Exact dimer ground states of a spin-(3/2, 3/2, ½, ½) chain with two dimers per cell

Each cell n ∈ ℤ has spins aₙ, bₙ, cₙ and dₙ of lengths 3/2, 3/2, ½ and ½ (ħ = 1), in that order. With Tₙ = aₙ + bₙ and Uₙ = cₙ + dₙ,

H = D + λV, D = Σₙ [0.5 Tₙ² + Uₙ²], V = Σₙ [dₙ·Tₙ₊₁ − bₙ·Uₙ].

Singlets on these dimers have energy 0. Bracket the range −λ₋ ≤ λ ≤ λ₊ in which no state is lower.

Bounds are rounded outwards (lower ones down, upper ones up), but values after ≈ are rounded to the nearest. Percentages come from the printed bounds.

If C is a spin, or a sum of spins, outside a dimer of total spin T, and has length at most ℓ, then −r T²/2 ≤ C·T ≤ ℓ T²/2, with r = 1 for ℓ = ½ and ℓ + 1 otherwise, the triplet being the worst case. H ≥ 0 as long as each dimer's term in D pays for its terms in λV.

For λ > 0, the terms of V, grouped by dimer, obey dₙ₋₁·Tₙ ≥ −Tₙ²/2 and −bₙ·Uₙ ≥ −(3/2) Uₙ²/2, so λ₊ ≥ 1. H is also the sum of the translates of

0.5 T₂² + 0.19 U₁² + 0.81 U₂² + λ[d₁·T₂ − b₂·U₂],

which on c₁…d₂ first turns negative at |λ| = 1.3800 for total spin 0, 1.2344 for 1, 1.2912 for 2 and 1.7309 for 3 (and no sooner for any other), so λ₊ ≥ 1.234.

Any state with ⟨λV⟩ < 0 wins once |λ| > ⟨D⟩/|⟨V⟩|. Trial states that gained little or nothing are left out. As a product state that repeats every two cells, couple b₁ + c₁ (spin 2) with a₁ to total spin ½, pointing up, so that ⟨a₁·b₁⟩ = −27/8, ⟨a₁·c₁⟩ = −9/8, ⟨bᶻ₁⟩ = 3/4, ⟨cᶻ₁⟩ = 1/4 and ⟨aᶻ₁⟩ = −1/2; likewise b₂ + c₂ with a₂, pointing down; point d₁ up and d₂ down. Per cell this has ⟨D⟩ = 17/8 and ⟨V⟩ = −5/4, so λ₊ ≤ 17/10 ≈ 1.7000. The best state of a finite run, with singlets elsewhere, gives λ₊ ≤ 1.6644 on a₁…d₁ (total spin 1), 1.4041 on a₁…b₂ (1) and 1.3697 on c₁…b₃ (0). Matrix-product states of bond dimension χ give λ₊ ≤ 1.9967/1.5023 ≤ 1.3291 (χ = 8), 1.7465/1.3267 ≤ 1.3165 (χ = 16) and 1.6841/1.2814 ≤ 1.3143 (χ = 32). Sharing each term among its copies in a cluster, equally or optimally, gives these lower bounds on λ₊:

best cluster tried of each length | equal shares | optimized | short of 1.3143 by | time
b₁…b₂ | 1.202 | 1.202 | 8.5% | 0.03 s
c₁…d₂ | 0.9119 | 1.234 | 6.1% | 0.04 s
b₁…d₂ | 1.146 | 1.263 | 3.9% | 0.08 s
a₁…d₂ | 0.878 | 1.263 | 3.9% | 0.6 s
d₁…d₃ | 0.9999 | 1.278 | 2.8% | 3 s

So 1.278 ≤ λ₊ ≤ 1.3143. The lower bound comes from the row d₁…d₃, and the upper from the state with χ = 32, by separate certificates that are not printed.

For λ < 0, the terms of −V, grouped by dimer, obey −dₙ₋₁·Tₙ ≥ −(1/2) Tₙ²/2 and bₙ·Uₙ ≥ −(5/2) Uₙ²/2, so λ₋ ≥ 4/5. H is also the sum of the translates of

0.5 T₂² + U₂² + λ[d₁·T₂ − b₂·U₂],

which on d₁…d₂ first turns negative at |λ| = 1.3108 for total spin ½, 1.1061 for 3/2, 1.6845 for 5/2 and 3.1143 for 7/2 (and no sooner for any other), so λ₋ ≥ 1.106.

As a product state that repeats every cell, couple a₁ + c₁ (spin 2) with b₁ to total spin ½, pointing up, so that ⟨a₁·b₁⟩ = −27/8, ⟨b₁·c₁⟩ = −9/8, ⟨aᶻ₁⟩ = 3/4, ⟨cᶻ₁⟩ = 1/4 and ⟨bᶻ₁⟩ = −1/2; point d₁ up. Per cell this has ⟨D⟩ = 17/8 and ⟨V⟩ = 3/2, so λ₋ ≤ 17/12 ≈ 1.4167. Finite runs give λ₋ ≤ 1.2332 on a₁…d₁ (total spin 1), 1.1801 on c₁…d₂ (1) and 1.1508 on a₁…d₂ (1). Matrix-product states give λ₋ ≤ 2.8529/2.4821 ≤ 1.1494 (χ = 4) and 2.7510/2.4256 ≤ 1.1342 (χ = 8). Clusters give these lower bounds on λ₋:

best cluster tried of each length | equal shares | optimized | short of 1.1342 by | time
d₁…d₂ | 1.106 | 1.106 | 2.5% | 0.03 s
d₁…a₃ | 1.106 | 1.106 | 2.5% | 0.04 s
d₁…b₃ | 0.989 | 1.108 | 2.3% | 0.2 s
a₁…d₂ | 1.040 | 1.115 | 1.7% | 0.7 s
d₁…d₃ | 1.106 | 1.121 | 1.2% | 3 s

So 1.121 ≤ λ₋ ≤ 1.1342. The lower bound comes from the row d₁…d₃, and the upper from the state with χ = 8, by separate certificates that are not printed.